Closed walks for free fermions on an infinite comb

Each site has one fermion mode, and the number of particles is free. H is the sum of h over all shifts of the site numbers by multiples of 2. Enclose the ground-state energy per cell, e₀, for
  (a) h = (−3c₁†c₂ − 2c₁†c₃ + h.c.)
  (b) h = (−2c₁†c₂ − c₁†c₃ + h.c.) + c₁†c₁ + 2c₂†c₂
  (c) h = (−2c₁†c₂ − c₁†c₃ + h.c.)
  (d) h = (−c₁†c₂ − c₁†c₃ + h.c.)

Bounds, including intermediate ones, are rounded outwards (lower ones down, upper ones up). Percentages come from the rounded numbers as printed.

(a) Let T be the one-particle matrix, with traces per cell. Filling its negative levels gives e₀ = (tr T − S)/2, with S = tr |T|. S is bounded through the traces of powers of T, which are sums over closed walks. Here tr T = 0. Applied to each site's unit vector, T, T² and T³ give the nonzero amplitudes (with × marking repeats)
  site 1: {−3, −2 ×2}, {4 ×2, 6 ×2, 17}, {−60 ×2, −51, −12 ×2, −8 ×2}
  site 2: {−3}, {6 ×2, 9}, {−51, −18 ×2, −12 ×2}
Their squared norms add up to tr T² = 17 + 9 = 26, tr T⁴ = 393 + 153 = 546 and tr T⁶ = 10217 + 3537 = 13754. By Hölder's inequality, √((tr T²)³/tr T⁴) ≤ S ≤ √(n tr T²) for n sites. That is √(26³/546) ≤ S ≤ √(2·26), or 5.6736 ≤ S ≤ 7.2112.

By the rows' sums of absolute values, every level has a size x between 0 and 7. Sum over the levels a polynomial that is nonnegative there, and whose only odd power is x:
  (x − 3)²(7 − x)(x + 13) = −x⁴ + 118x² − 600x + 819, so S ≤ (−546 + 118·26 + 819·2)/600 = 104/15 ≤ 6.9334
  (x² − 7x + 10)²(x² + 14x + 59) = x⁶ − 68x⁴ + 2211x² − 6860x + 5900, so S ≤ (13754 − 68·546 + 2211·26 + 5900·2)/6860 ≤ 6.6928
Finally, e₀ = −S/2.

Hence −3.3464 ≤ e₀ ≤ −2.8368, a gap of 18% of the upper bound's depth below the spectrum's mean (at 0). A grid of wavevectors gives −3.310 (uncertified).

(b) Here tr T = 3. Applied to each site's unit vector, T, T² and T³ give the nonzero amplitudes
  site 1: {−2, −1 ×2, 1}, {−6, −2 ×2, 1 ×2, 2 ×2, 7}, {−26, −14 ×2, −2 ×2, −1 ×2, 3 ×2, 8 ×2, 23}
  site 2: {−2, 2}, {−6, 2 ×2, 8}, {−26, −4 ×2, −2 ×2, 8 ×2, 28}
So tr T² = 7 + 8 = 15, tr T⁴ = 103 + 108 = 211 and tr T⁶ = 1753 + 1628 = 3381. By Hölder's inequality, √(15³/211) ≤ S ≤ √(2·15), or 3.9994 ≤ S ≤ 5.4773.

Now x ≤ 5:
  (x − 2)²(5 − x)(x + 9) = −x⁴ + 57x² − 196x + 180, so S ≤ (−211 + 57·15 + 180·2)/196 = 251/49 ≤ 5.1225
  (x² − 6x + 7)²(x² + 12x + 43) = x⁶ − 51x⁴ + 1191x² − 3024x + 2107, so S ≤ (3381 − 51·211 + 1191·15 + 2107·2)/3024 ≤ 4.8608
Finally, e₀ = (3 − S)/2.

Hence −0.9304 ≤ e₀ ≤ −0.4997, a gap of 22% of the upper bound's depth below the spectrum's mean (at 3/2). A grid of wavevectors gives −0.771.

(c) Here tr T = 0. Applied to each site's unit vector, T, T² and T³ give the nonzero amplitudes
  site 1: {−2, −1 ×2}, {1 ×2, 2 ×2, 6}, {−12, −11 ×2, −2 ×2, −1 ×2}
  site 2: {−2}, {2 ×2, 4}, {−12, −4 ×2, −2 ×2}
So tr T² = 6 + 4 = 10, tr T⁴ = 46 + 24 = 70 and tr T⁶ = 396 + 184 = 580. By Hölder's inequality, √(10³/70) ≤ S ≤ √(2·10), or 3.7796 ≤ S ≤ 4.4722.

Now x ≤ 4:
  (x − 2)²(4 − x)(x + 8) = −x⁴ + 44x² − 144x + 128, so S ≤ (−70 + 44·10 + 128·2)/144 = 313/72 ≤ 4.3473
  (x² − 5x + 6)²(x² + 10x + 31) = x⁶ − 32x⁴ + 583x² − 1500x + 1116, so S ≤ (580 − 32·70 + 583·10 + 1116·2)/1500 = 4.268
  x(2x − 5)²(4 − x)(36x² + 324x + 845) = −144x⁶ + 4504x⁴ − 56325x² + 84500x, so S ≥ (144·580 − 4504·70 + 56325·10)/84500 ≥ 3.9229
Finally, e₀ = −S/2.

Hence −2.134 ≤ e₀ ≤ −1.9614, a gap of 8.8% of the upper bound's depth below the spectrum's mean (at 0). A grid of wavevectors gives −2.120.

(d) Here tr T = 0. Applied to each site's unit vector, T, T² and T³ give the nonzero amplitudes
  site 1: {−1 ×3}, {1 ×4, 3}, {−5 ×2, −3, −1 ×4}
  site 2: {−1}, {1 ×3}, {−3, −1 ×4}
So tr T² = 3 + 1 = 4, tr T⁴ = 13 + 3 = 16 and tr T⁶ = 63 + 13 = 76. By Hölder's inequality, √(4³/16) ≤ S ≤ √(2·4), or 2 ≤ S ≤ 2.8285.

Now x ≤ 3:
  (x − 1)²(3 − x)(x + 5) = −x⁴ + 18x² − 32x + 15, so S ≤ (−16 + 18·4 + 15·2)/32 = 43/16 = 2.6875
  (x² − 3x + 2)²(x² + 6x + 11) = x⁶ − 12x⁴ + 75x² − 108x + 44, so S ≤ (76 − 12·16 + 75·4 + 44·2)/108 = 68/27 ≤ 2.5186
  x(x − 2)²(3 − x)(7x² + 49x + 100) = −7x⁶ + 131x⁴ − 1012x² + 1200x, so S ≥ (7·76 − 131·16 + 1012·4)/1200 = 2.07
Finally, e₀ = −S/2.

Hence −1.2593 ≤ e₀ ≤ −1.035, a gap of 22% of the upper bound's depth below the spectrum's mean (at 0). A grid of wavevectors gives −1.216.